Seven quantum particles joined as a network of 12 bonds: bounds from springs

Seven distinguishable particles of mass 1 move in the three-dimensional continuum at zero total momentum. They are bonded along 13, 17, 23, 25, 26, 34, 45, 46, 47, 56, 57, 67, and H = Σpᵢ²/2mᵢ + Σ_bonds v(r), with ħ = 1. Bound the ground-state energy E for v = √r and v = r.

Bounds are rounded outwards (lower ones down, upper ones up), and the constants in their formulas in the safe direction. Percentages come from the printed numbers.

If the kinetic energy is at least Σap², with each p conjugate to its bond, then E is at least the sum of the lowest levels e(a) of ap² + v. The naive split divides each particle's 1/2m equally among its bonds. Any springs kr²/2 on the bonds give a split that wastes nothing: if their ground state has ⟨r²⟩ = (3/2)D on a bond, then a = kD²/2 and p = Σₗ⟨rₗ·r⟩pₗ/⟨r²⟩ (optimized Hall–Post). In the tables D, a and e are rounded down in turn, and sums count each bond of a row. For k = 1 the normal modes' z = ω² solve (z − 5)(z² − 8z + 14)(z³ − 11z² + 36z − 34) = 0, and are 1.66, 2.59, 3.53, 5, 5.41, 5.81, so Σω = ΣD ≈ 11.75.
bonds | naive a | D | a
13 | 1/4 + 1/6 = 5/12 | 1.129224 | 0.637573
17 | 1/4 + 1/8 = 3/8 | 1.106459 | 0.612125
23 | 1/6 + 1/6 = 1/3 | 1.059808 | 0.561596
25, 26 | 1/6 + 1/8 = 7/24 | 0.981847 | 0.482011
34 | 1/6 + 1/8 = 7/24 | 1.013237 | 0.513324
45, 46 | 1/8 + 1/8 = 1/4 | 0.912431 | 0.416265
47 | 1/8 + 1/8 = 1/4 | 0.914305 | 0.417976
56 | 1/8 + 1/8 = 1/4 | 0.894427 | 0.399999
57, 67 | 1/8 + 1/8 = 1/4 | 0.920998 | 0.424118

For v = √r, scaling gives e(a) ≥ 1.83339 a^(1/5). The best springs obey k ∝ 1/D^(3/4), solved by iteration (0.07 s) and rounded.
bond | naive e | e at k = 1 | tuned k | D | a | e
13 | 1.538 | 1.67556 | 0.78 | 1.26013 | 0.61929 | 1.66584
17 | 1.506 | 1.66196 | 0.8 | 1.21992 | 0.59528 | 1.65271
23 | 1.471 | 1.63357 | 0.84 | 1.14396 | 0.54963 | 1.62655
25 (×2) | 1.432 | 1.58440 | 0.91 | 1.02534 | 0.47835 | 1.58199
34 | 1.432 | 1.60447 | 0.88 | 1.07958 | 0.51281 | 1.60415
45 (×2) | 1.389 | 1.53861 | 0.98 | 0.92833 | 0.42228 | 1.54303
47 | 1.389 | 1.53987 | 0.98 | 0.93566 | 0.42897 | 1.54789
56 | 1.389 | 1.52639 | 1 | 0.90721 | 0.41151 | 1.53507
57 (×2) | 1.389 | 1.54437 | 0.97 | 0.94059 | 0.42908 | 1.54796
Summing over bonds gives E ≥ 17.145 (naive), 18.97658 (k = 1) and 18.97817 (tuned k). Parabolas α + 0.228 kr²/2 that touch v lie above it, so envelope theory gives Σα + (3/2)Σω ≤ 12.055 + 16.807 × √0.228, and E ≤ 20.081. A Gaussian with variances sD has ⟨H⟩ ≤ 4.2017/s + 14.885 s^(1/4), so E ≤ 19.064 at s = 1.1. Write it as exp(−ρ²/4s). Any function of this hyperradius ρ sees at most −0.93372∇² + 7.3029 √ρ in 18 dimensions, the operator that reproduces those terms, so E ≤ 19.046.
Thus 18.97817 ≤ E ≤ 19.046. Relative to the best upper bound, the three splits fall short by 10%, 0.36% and 0.36%, and the envelope misses by 5.4%. Tuning the springs closes 2% of the gap left at k = 1.

For v = r, scaling gives e(a) ≥ 2.3381 a^(1/3). The best springs obey k ∝ 1/√D, solved by iteration (0.07 s) and rounded.
bond | naive e | e at k = 1 | tuned k | D | a | e
13 | 1.746 | 2.01236 | 0.87 | 1.201486 | 0.627952 | 2.00218
17 | 1.686 | 1.98522 | 0.88 | 1.169887 | 0.602199 | 1.97443
23 | 1.621 | 1.92902 | 0.9 | 1.108574 | 0.553021 | 1.91915
25 (×2) | 1.550 | 1.83322 | 0.95 | 1.005919 | 0.480639 | 1.83148
34 | 1.550 | 1.87209 | 0.93 | 1.050511 | 0.513161 | 1.87189
45 (×2) | 1.472 | 1.74576 | 0.99 | 0.921210 | 0.420070 | 1.75107
47 | 1.472 | 1.74815 | 0.99 | 0.926451 | 0.424864 | 1.75770
56 | 1.472 | 1.72272 | 1 | 0.901669 | 0.406503 | 1.73201
57 (×2) | 1.472 | 1.75667 | 0.98 | 0.932781 | 0.426339 | 1.75973
Summing over bonds gives E ≥ 18.535 (naive), 21.94086 (k = 1) and 21.94192 (tuned k). Parabolas α + 0.816 kr²/2 that touch v lie above it, so envelope theory gives Σα + (3/2)Σω ≤ 7.751 + 17.148 × √0.816, and E ≤ 23.242. A Gaussian with variances sD has ⟨H⟩ ≤ 4.2870/s + 19.189 √s, so E ≤ 22.005 at s = 0.584. Functions of its hyperradius see at most −0.95267∇² + 4.5862 ρ in 18 dimensions, so E ≤ 21.992.
Thus 21.94192 ≤ E ≤ 21.992. Relative to the best upper bound, the three splits fall short by 16%, 0.23% and 0.23%, and the envelope misses by 5.7%. Tuning the springs closes 2% of the gap left at k = 1.